Two qubits with antisymmetric exchange, and one mode with longitudinal coupling

With Pauli matrices X, Y, Z and an untruncated oscillator a, in units of a's quantum,
H = 0.5(Z₁ + Z₂) − 0.5(X₁Z₂ − Z₁X₂) + a†a + 0.5Z₂(a + a†).
Bound the ground energy E from below, by sums of squares and by constraints on the ground state's moments.

Bounds are rounded outwards (lower ones down, upper ones up). Gaps and percentages come from the printed numbers, unless stated otherwise.

H is real. A Ritz state with up to 8 quanta gives E ≤ −1.60279214, which is S ≈ 0.189 below the uncoupled level at −1.414. Dropping the square A†A with A = 0.5Z₂ + a leaves −0.25 + 0.5(Z₁ + Z₂) − 0.5(X₁Z₂ − Z₁X₂), so E ≥ −1.6643, a gap of 0.33 S.

Any other squares A†A may be dropped too, if what remains acts on the qubits alone. Letting A combine a, a† and qubit operators of the same symmetry gives −1.6070, closing 93% of that gap. Further terms in A, the best pair first, with the runners-up in brackets:
Z₂a and Z₂a†: −1.6041, 98% closed (in their place, the pair with Z₁X₂a would reach about −1.6049 and that with X₂a −1.6053).
Z₁X₂a and Z₁X₂a†: −1.602866, 99.9% closed (in their place, the pair with iZ₁Y₂a would reach about −1.602866 and that with X₂a −1.603068).

Pruned and rounded, such a certificate is H = R + Σ Qᵢⱼvᵢ†vⱼ, with Q positive semidefinite and given by its lower triangle:
v = (1, Z₂, Z₁X₂, a, a†, Z₂a, Z₂a†),
Q = [0.5; 0.2, 0.162; 0.25, 0.129, 0.136; −0.225, 0.013, −0.076, 0.433; 0.141, 0.07, 0.076, −0.051, 0.043; 0.253, −0.003, 0.09, −0.05, 0.05, 0.463; 0.164, 0.087, 0.09, −0.05, 0.05, 0.051, 0.061].
Expanding reproduces H's terms with oscillators, here up to adjoints:
Z₂a: 0.253 + 0.164 + 0.013 + 0.07 = 0.5
a†a: 0.433 + 0.043 + 0.463 + 0.061 = 1
a: −0.225 + 0.141 − 0.003 + 0.087 = 0
Z₁X₂a: −0.076 + 0.076 = 0
iZ₁Y₂a: −0.09 + 0.09 = 0
a²: −0.051 + 0.051 = 0
Z₂a²: −0.05 + 0.05 = 0
Z₂a†a: −2·0.05 + 2·0.05 = 0
What remains is R = −0.902 + 0.5Z₁ − 0.5X₁Z₂, whose lowest eigenvalue gives E ≥ −1.61. This short version closes 88% of the first gap.

Allowing every A that is linear in the oscillator is the same as minimizing ⟨H⟩ over moments of degree 2 with all ⟨A†A⟩ ≥ 0, and gives −1.602866. An eigenstate also has ⟨[H, O]⟩ = 0, which that optimum violates. Of the most violated cases, these four gain most, with shares from unrounded bounds:
[H, Z₁X₂a] = 0.5iZ₁Y₂ − Z₁X₂a + iZ₁Y₂a + i(Z₁Y₂a² + Z₁Y₂a†a) has the mean 0.0021. Imposed alone, it closes 2.3% of what is left.
[H, Z₂a²] = −a − 2Z₂a² − iZ₁Y₂a² has the mean −0.0027. Imposed alone, it closes 1.7% of what is left.
[H, Z₁Z₂a²] = −Z₁a + i(Y₁a² − Y₂a²) − 2Z₁Z₂a² has the mean 0.0019. Imposed alone, it closes 1.3% of what is left.
[H, X₁a²] = −X₁Z₂a − 2X₁a² + iY₁a² + iY₁X₂a² has the mean −0.0019. Imposed alone, it closes 1.3% of what is left.
A ground state has ⟨O†[H, O]⟩ ≥ 0 as well, since O cannot lower its energy. One case limits the fourth moment:
O = a²: ⟨Z₂a†²a + 2a†²a²⟩ ≤ 0.

In the table O runs over the products whose commutator fits the degree, and ⟨Oᵢ†[H, Oⱼ]⟩ is a positive matrix.
constraints | moments | lower bound | gap/S | time
degree 2: squares | 51 | −1.602866 | 3.9e-4 | 10 ms
and [H, O] | 51 | −1.602837 | 2.4e-4 | 20 ms
and O†[H, O] | 51 | −1.602837 | 2.4e-4 | 40 ms
degree 4: squares alone | 125 | −1.602866 | 3.9e-4 | 40 ms
and O†[H, O] for O = a² | 125 | −1.6027940 | 9.8e-6 | 30 ms
and [H, O] | 125 | −1.6027936 | 7.7e-6 | 50 ms
and O†[H, O] | 125 | −1.60279215* | 5.3e-8 | 0.2 s
*Proved, but the solver was too inaccurate to tell whether these constraints give more.
Squares of degree 4 alone gain nothing, as their quartic terms cannot cancel. The solver's residuals are bounded with the ground state's ‖aᵏψ‖ ≤ 0.5ᵏ, which follows from taking those powers for O. Maximizing ⟨H⟩ under the last row's constraints gives E ≤ −1.6027921 with no trial state.

With ⟨H⟩ held below the Ritz bound, the sixth row encloses these moments of the equal mixture of ground states:
moment | first row's optimum (uncertified) | proved
⟨Z₁⟩ | −0.707 | [−0.7072, −0.7071]
⟨Z₂⟩ | −0.812 | [−0.8123, −0.8122]
⟨X₁Z₂⟩ | 0.707 | [0.7071, 0.7072]
⟨Z₁X₂⟩ | −0.540 | [−0.5401, −0.5400]
⟨Z₂a⟩ | −0.400 | [−0.3995, −0.3994]
⟨a²⟩ | 0.200 | [0.1997, 0.1998]
⟨a†a⟩ | 0.180 | [0.1799, 0.1800]